Two-sided bounds on the ionization energies of diphosphane

Diphosphane, H₄P₂, has the SMILES PP, whose order numbers its heavy atoms. The conformer taken has these (x, y, z) in Å and their images under x → −x and (y, z) → (−y, −z): P1 (0, −0.06, −1.09), H on P1 (−1.03, 0.91, −1.25). Ĥ is the Coulomb Hamiltonian of 10 electrons (24 more are frozen) in 9 orbitals: 2au² 2bg² 6ag² 6bu² 7ag² of Hartree–Fock (RHF) in cc-pVDZ, and the span of their 4 most occupied MP2 natural virtuals. Its rounded integrals define a finite-basis problem, not the continuum one. Energies are in eV, with totals counted from E(RHF) = −683.792 Eh. The Fock levels are 2au −15.08 (53% on H), 2bg −13.47 (64% on H), 6ag −12.57, 6bu −12.22, 7ag −9.17, 7bu 6.91, 3au 7.36 (47% on H), 3bg 7.87 and 8ag 11.22. Percentages are uncertified weights of orbitals on atoms (all H together) and, below, of vectors in excitations i → a of the RHF determinant (only the largest are listed).

ψ is the lowest of 1368 ¹Ag states (in C₂h). Bound the vertical ionization energies I₁ ≤ I₂ ≤ …, counted within each symmetry, to ²Ag, ²Bu and ²Bg states of H₄P₂⁺ in the same orbitals, with trial spaces of up to n + 1 holes and n particles (1h, 2h1p, …) and sharp floors under higher levels. Bounds are rounded outwards. Widths are taken from the printed bounds; other table entries, intermediate steps and diagnostics use unrounded values.

As exceptions, the intervals for I + ε and comparisons between bounds come from the printed numbers. In the tables, the Ritz value θ₁ is an upper bound, and so is rounded up.

A converged Temple bound fixes ψ's energy at −1.3750. Counted from there, Ritz values θ_j are upper bounds on I_j. Let W be the Gram matrix of their residuals, with W₁₁ = σ₁². Let β_m be level m + 1, rounded down after an untimed diagonalization and proved by a Cholesky factorization, so that I_(m+1) ≥ β_m. If θ_m < β_m, the eigenvalues of the m×m matrix θ_j δ_jk − W_jk/√((β_m − θ_j)(β_m − θ_k)) are lower bounds on I₁ to I_m (Lehmann; Temple for m = 1).

²Ag has 2220 states, beginning with 92% 7ag hole, 93% 6ag hole, 53% 6bu 7ag → 7bu and 38% 6bu 7ag → 7bu, and β₁ = 12.43, β₂ = 19.76 and β₃ = 20.60. The bare 7ag hole has θ = 9.175 + 1.375, and 27% of its variance is from 2h1p terms; its largest part is 11% 6bu 7ag → 7bu. At 2h1p, θ₁ = 9.885, θ₂ = 13.550, W₁₁ = 30.34, W₂₂ = 29.60 and |W₁₂| = 0.1745. Temple gives I₁ ≥ 9.885 − 30.34/(12.43 − 9.885) ≈ −2.04. For m = 2 the diagonal is 9.885 − 30.34/9.875 = 6.81 and 13.550 − 29.60/6.210 = 8.78, and the coupling 0.1745/√(9.875×6.210) = 0.0223, so I₁ ≥ 6.81 and I₂ ≥ 8.78.
space | size | ms | θ₁ | σ₁ | I₁ ≥ (m = 1) | I₁ ≥ (m = 2) | I₁ ≥ (m = 3) | I₂ without β₁
1h | 2 | 9 | 10.55 | 6.46 | −11.62 | 5.95 | – | [7.77, 13.95]
2h1p | 27 | 9 | 9.89 | 5.51 | −2.04 | 6.81 | – | [8.78, 13.55]
3h2p | 205 | 9 | 8.90 | 1.73 | 8.04 | 8.62 | −49.65 | [12.14, 12.50]
4h3p | 730 | 53 | 8.86 | 1.13 | 8.49 | 8.73 | 8.74 | [12.29, 12.47]
5h4p | 1490 | 380 | 8.8329 | 0.212 | 8.8203 | 8.8287 | 8.8290 | [12.4339, 12.4387]
6h5p | 2015 | 1500 | 8.8325 | 0.113 | 8.8288 | 8.8312 | 8.8313 | [12.4364, 12.4383]
At 1h, m = 2 is 4.8 times as tight as Temple. At 3h2p, m = 3 is 68 times looser than Temple.

²Bu has 2200 states, beginning with 88% 6bu hole, 72% 7ag² → 7bu, 54% 6ag 7ag → 7bu and 46% 2bg 7ag → 3au, and β₁ = 17.05, β₂ = 20.07 and β₃ = 20.64. The bare 6bu hole has θ = 12.224 + 1.375, and 29% of its variance is from 2h1p terms; its largest part is 7.7% 2au 2bg 6bu → 3au 3bg. At 2h1p, Temple gives I₁ ≥ 12.657 − 5.146²/(17.05 − 12.657) ≈ 6.62.
space | size | ms | θ₁ | σ₁ | I₁ ≥ (m = 1) | I₁ ≥ (m = 2) | I₁ ≥ (m = 3)
1h | 1 | 4 | 13.60 | 6.31 | 2.06 | – | –
2h1p | 26 | 8 | 12.66 | 5.15 | 6.62 | 5.39 | –
3h2p | 200 | 8 | 11.77 | 1.97 | 11.02 | 9.81 | –
4h3p | 725 | 48 | 11.69 | 1.06 | 11.47 | 11.55 | 11.55
5h4p | 1475 | 390 | 11.6661 | 0.271 | 11.6523 | 11.6572 | 11.6577
6h5p | 2000 | 2400 | 11.6651 | 0.102 | 11.6631 | 11.6638 | 11.6638
At 5h4p, m = 3 is 1.6 times as tight as Temple. At 3h2p, m = 2 is 2.6 times looser than Temple.

²Bg has 2200 states, beginning with 92% 2bg hole, 66% 7ag² → 3bg, 33% 6ag 7ag → 3bg and 37% 6ag 7ag → 3bg, and β₁ = 17.53, β₂ = 20.61 and β₃ = 20.81. The bare 2bg hole has θ = 13.469 + 1.375, and 18% of its variance is from 2h1p terms; its largest part is 7.4% 2au 7ag → 7bu. At 2h1p, Temple gives I₁ ≥ 14.296 − 5.732²/(17.53 − 14.296) ≈ 4.13.
space | size | ms | θ₁ | σ₁ | I₁ ≥ (m = 1) | I₁ ≥ (m = 2) | I₁ ≥ (m = 3)
1h | 1 | 7 | 14.85 | 6.35 | −0.19 | – | –
2h1p | 26 | 10 | 14.30 | 5.73 | 4.13 | 3.41 | –
3h2p | 200 | 83 | 13.18 | 1.78 | 12.44 | 10.84 | –
4h3p | 725 | 70 | 13.14 | 1.27 | 12.77 | 12.92 | 12.91
5h4p | 1475 | 490 | 13.1051 | 0.230 | 13.0931 | 13.0980 | 13.0981
6h5p | 2000 | 2200 | 13.1046 | 0.133 | 13.1005 | 13.1021 | 13.1022
At 5h4p, m = 3 is 1.7 times as tight as Temple. At 3h2p, m = 2 is 3.2 times looser than Temple.

The best bounds, including those from β, compare with Koopmans' theorem (ε is the Fock level, as rounded) as follows, for the distinct tabulated levels enclosed to within 2 eV:
state | largest part | I | width/I | Koopmans' −ε | I + ε
1 ²Ag | 92% 7ag hole | [8.8313, 8.8325] | 0.014% | 9.17 | [−0.3387, −0.3375]
1 ²Bu | 88% 6bu hole | [11.6638, 11.6651] | 0.011% | 12.22 | [−0.5562, −0.5549]
2 ²Ag | 93% 6ag hole | [12.4364, 12.4383] | 0.015% | 12.57 | [−0.1336, −0.1317]
1 ²Bg | 92% 2bg hole | [13.1022, 13.1046] | 0.018% | 13.47 | [−0.3678, −0.3654]